Spin conditions in density-matrix bounds: ClNSi with Si–N at 2.7 Å, (8e, 8o)

The model geometry is linear, with these bond lengths in Å: Si–N 1.57; N–Cl 1.63. From there Si–N is set to 2.7 Å, the pieces moving rigidly. H is the Coulomb Hamiltonian of 8 electrons in the 8 natural orbitals of a CASSCF/def2-SVP solution, averaged equally over ³A₁ and ¹A₁, with 15 inner orbitals (9 a₁, 3 b₁, 3 b₂) kept full. This finite model is defined by its integrals in double precision, and its lower bounds say nothing about the continuum.

Orbitals (C2v labels; main atomic weights; outer means beyond the valence shells):
1 (a₁): σ on N; N 2s 84%
2 (a₁): σ(N–Cl); N 2p 49%, Cl 3p 47%
3 (b₁), 4 (b₂): π(Si–N); N 2p 51%, Si 3p 46%
5 (b₁), 6 (b₂): π*(Si–N); Si 3p 54%, N 2p 42%
7 (a₁): σ*(N–Cl); Cl 3p 43%, N 2p 40%
8 (a₁): partly outer σ

The determinant Φ with occupations |22121000⟩ and unpaired spins up lies at −802.2687 hartree. E is H's lowest triplet eigenvalue, in millihartree (mEh) from there, and −E will be called the correlation energy. How much does each way of imposing the spin tighten the lower bound, and can the bounds order the triplet and the singlet of this H?

Energy bounds are rounded outwards (lower ones down, upper ones up). The gaps and percentages that follow come from the printed numbers.

⟨H⟩ is linear in the one- and two-electron density matrices (the moments), so its minimum under conditions that every state obeys is a lower bound, here certified in interval arithmetic. The minimizing moments are called the optimum. With annihilators a, occupations n = a†a and their total N, ⟨B†B⟩ ≥ 0 for any linear combination B of monomials aa (D), a†a† (Q) or a†a (G). For aaa (T1) or a†aa (T2), the three-electron terms cancel in ⟨B†B + BB†⟩ ≥ 0. T2′ is ⟨B†B + CC†⟩ ≥ 0, where C is of type a†aa and B adds single annihilators to it.

Full CI (584 ³A₁ functions) gives a state Ψ with the leading weights |22210100⟩ 0.329, |22121000⟩ 0.329, |22012100⟩ 0.154, |22101200⟩ 0.154, |20121020⟩ 0.0041, |20210120⟩ 0.0041 and occupations 1.982, 1.966, 1.179, 1.179, 0.821, 0.821, 0.037, 0.015. With such a weight, Φ may lie well above the Hartree–Fock determinant, which would make relative gaps look smaller. Ψ proves E ≤ −188.860 and is numerically exact, so a lower bound's gap to that is its own slack. The lowest singlet (¹A₁, led by |22220000⟩ 0.383, |22111100⟩ 0.181) is at most −194.446, the lowest quintet (⁵A₁, led by |22111100⟩ 0.969, |20111120⟩ 0.013) is at most −179.4 and the lowest septet (⁷A₁, led by |21111110⟩ 0.776, |12111110⟩ 0.202) is at most 209.4.

With only ⟨X(N − 8)⟩ = 0, for X = 1 or a†a, every spin is admitted, so the singlet caps the bound at −194.446. ⟨X(S_z − 1)⟩ = 0 admits every S ≥ 1. ⟨S²⟩ = 2 on spin-averaged moments admits mixtures, such as 2/3 singlet and 1/3 quintet (2/3×0 + 1/3×6 = 2). Those trial states give 2/3×(−194.446) + 1/3×(−179.4) ≈ −189.4, which is close to E. One can also fix ⟨S²⟩ together with any S_z of the triplet. In the top component, S_z = 1, which is Ψ's and has 5 ↑ and 3 ↓ electrons, ⟨S₋S₊⟩ = 2 − 1×2 = 0, so ⟨XS₊⟩ = 0 as well.

Lower bounds on E, with gaps over the correlation energy (– was not run):
imposed | moments | DQG | DQG+T1 | DQG+T1+T2′ | seconds | ⟨S²⟩ at DQG
no spin | 352 | −217.7 (15%) | −205.63 (8.9%) | −198.06 (4.9%) | 0.09/0.2/1.4 | 0.43
S², averaged | 352 | −215.2 (14%) | −200.88 (6.4%) | −193.43 (2.4%) | 0.08/0.2/1.3 | 2.00
S_z = 1 alone | 876 | −202.89 (7.4%) | −193.52 (2.5%) | – | 0.5/1 | 2.15
S², S_z = 0 | 876 | −215.1 (14%) | −200.17 (6.0%) | – | 0.5/0.9 | 2.00
S², S_z = 1, S₊ | 876 | −201.63 (6.8%) | −192.98 (2.2%) | −189.562 (0.37%) | 0.5/1.0/7.4 | 2.00

The top component closes 52% of the averaged DQG gap.

With S_z = 1 alone, the DQG optimum breaks ⟨XS₊⟩ = 0 for X = a†₅↓a₅↑.
term of XS₊ | Ψ | that optimum
a†₁↑a†₅↓a₅↑a₁↓ | 0.000 | −0.002
a†₂↑a†₅↓a₅↑a₂↓ | 0.000 | 0.003
a†₃↑a†₅↓a₅↑a₃↓ | 0.000 | 0.009
a†₄↑a†₅↓a₅↑a₄↓ | 0.000 | 0.010
n₅↓ − n₅↑n₅↓ | 0.002 | 0.013
a†₅↓a†₆↑a₆↓a₅↑ | 0.001 | 0.012
a†₅↓a†₇↑a₇↓a₅↑ | −0.001 | 0.000
a†₅↓a†₈↑a₈↓a₅↑ | −0.001 | −0.003
sum | 0.001 (0 before rounding) | 0.042

Even in the top component, the DQG optimum violates T1, for example on orbitals 1 [σ on N], 2 [σ(N–Cl)], 7 [σ*(N–Cl)] and 8 [partly outer σ]. Take B₁ = a₈↓a₈↑a₇↑ and B₂ = a₇↑a₂↑a₁↓ (braces are anticommutators).
rounded mean of | Ψ | DQG
{B₁†, B₁} = n₇↑n₈↑n₈↓ + (1−n₇↑)(1−n₈↑)(1−n₈↓) = 1 − n₇↑ − n₈↑ − n₈↓ + n₇↑n₈↑ + n₇↑n₈↓ + n₈↑n₈↓ | 0.9695 | 0.9724
{B₂†, B₂} = n₁↓n₂↑n₇↑ + (1−n₁↓)(1−n₂↑)(1−n₇↑) | 0.0026 | −0.0008
{B₁†, B₂} = [n₇↑ + (1−n₇↑)]a†₈↑a†₈↓a₂↑a₁↓ = a†₈↑a†₈↓a₂↑a₁↓ | 0.0202 | 0.0444
The last column's −0.0008 for B₂ is already impossible, and the cross term makes it worse. For B = B₁ − 13B₂, ⟨B†B + BB†⟩ = 0.9724 − 169×0.0008 − 26×0.0444 = −0.3172, against 0.8837 in Ψ. Alone, this 2×2 block gives E ≥ −201.53, closing 0.8% of the gap.

There too, the DQG optimum violates T2, for example on orbitals 2 [σ(N–Cl)], 3 [π(Si–N)], 5 [π*(Si–N)] and 7 [σ*(N–Cl)]. Take B₁ = a†₃↓a₇↓a₂↓ and B₂ = a†₅↑a₇↓a₂↑.
rounded mean of | Ψ | DQG
{B₁†, B₁} = n₂↓(1−n₃↓)n₇↓ + (1−n₂↓)n₃↓(1−n₇↓) = n₃↓ − n₂↓n₃↓ + n₂↓n₇↓ − n₃↓n₇↓ | 0.0040 | 0.0028
{B₂†, B₂} = n₂↑(1−n₅↑)n₇↓ + (1−n₂↑)n₅↑(1−n₇↓) | 0.0030 | 0.0000
{B₁†, B₂} = −[n₇↓ + (1−n₇↓)]a†₂↓a†₅↑a₃↓a₂↑ = −a†₂↓a†₅↑a₃↓a₂↑ | 0.0001 | −0.0040
In the last column B₂ has a mean square of about zero, which by Cauchy–Schwarz leaves no room for such a cross term. For B = B₁ + B₂, ⟨B†B + BB†⟩ = 0.0028 + 0.0000 − 2×0.0040 = −0.0052, against 0.0072 in Ψ. Alone, this 2×2 block gains next to nothing.

With averaged moments, the DQG optimum violates T1, for example on orbitals 4 [π(Si–N)] and 5, 6 [π*(Si–N)]. Take B₁ = a₆↑a₅↓a₄↑ and B₂ = a₆↑a₅↑a₄↓.
rounded mean of | averaged Ψ | DQG
{B₁†, B₁} = n₄↑n₅↓n₆↑ + (1−n₄↑)(1−n₅↓)(1−n₆↑) = 1 − n₄↑ − n₅↓ − n₆↑ + n₄↑n₅↓ + n₄↑n₆↑ + n₅↓n₆↑ | 0.167 | 0.055
{B₂†, B₂} = n₄↓n₅↑n₆↑ + (1−n₄↓)(1−n₅↑)(1−n₆↑) | 0.084 | 0.014
{B₁†, B₂} = [n₆↑ + (1−n₆↑)]a†₄↑a†₅↓a₅↑a₄↓ = a†₄↑a†₅↓a₅↑a₄↓ | 0.000 | 0.103
In the last column the cross term's size exceeds the Cauchy–Schwarz limit √(0.055×0.014) = 0.028. For B = B₁ − B₂, ⟨B†B + BB†⟩ = 0.055 + 0.014 − 2×0.103 = −0.137, against 0.251 in the averaged Ψ.

The singlet is bounded with averaged moments and ⟨S²⟩ = 0. With the top component's bounds and the two trial energies, that encloses its height above the triplet.
conditions | singlet ≥ | at least | at most
DQG | −214.10 | −214.10 − (−188.860) = −25.240 | −194.446 − (−201.63) = 7.184
DQG+T1 | −202.99 | −202.99 − (−188.860) = −14.130 | −194.446 − (−192.98) = −1.466
DQG+T1+T2′ | −198.04 | −198.04 − (−188.860) = −9.180 | −194.446 − (−189.562) = −4.884
DQG+T1 proves that the singlet is the lower of the two in these orbitals, and the last rung pins the splitting to a width of 4.296, or 77% of the trial energies' difference.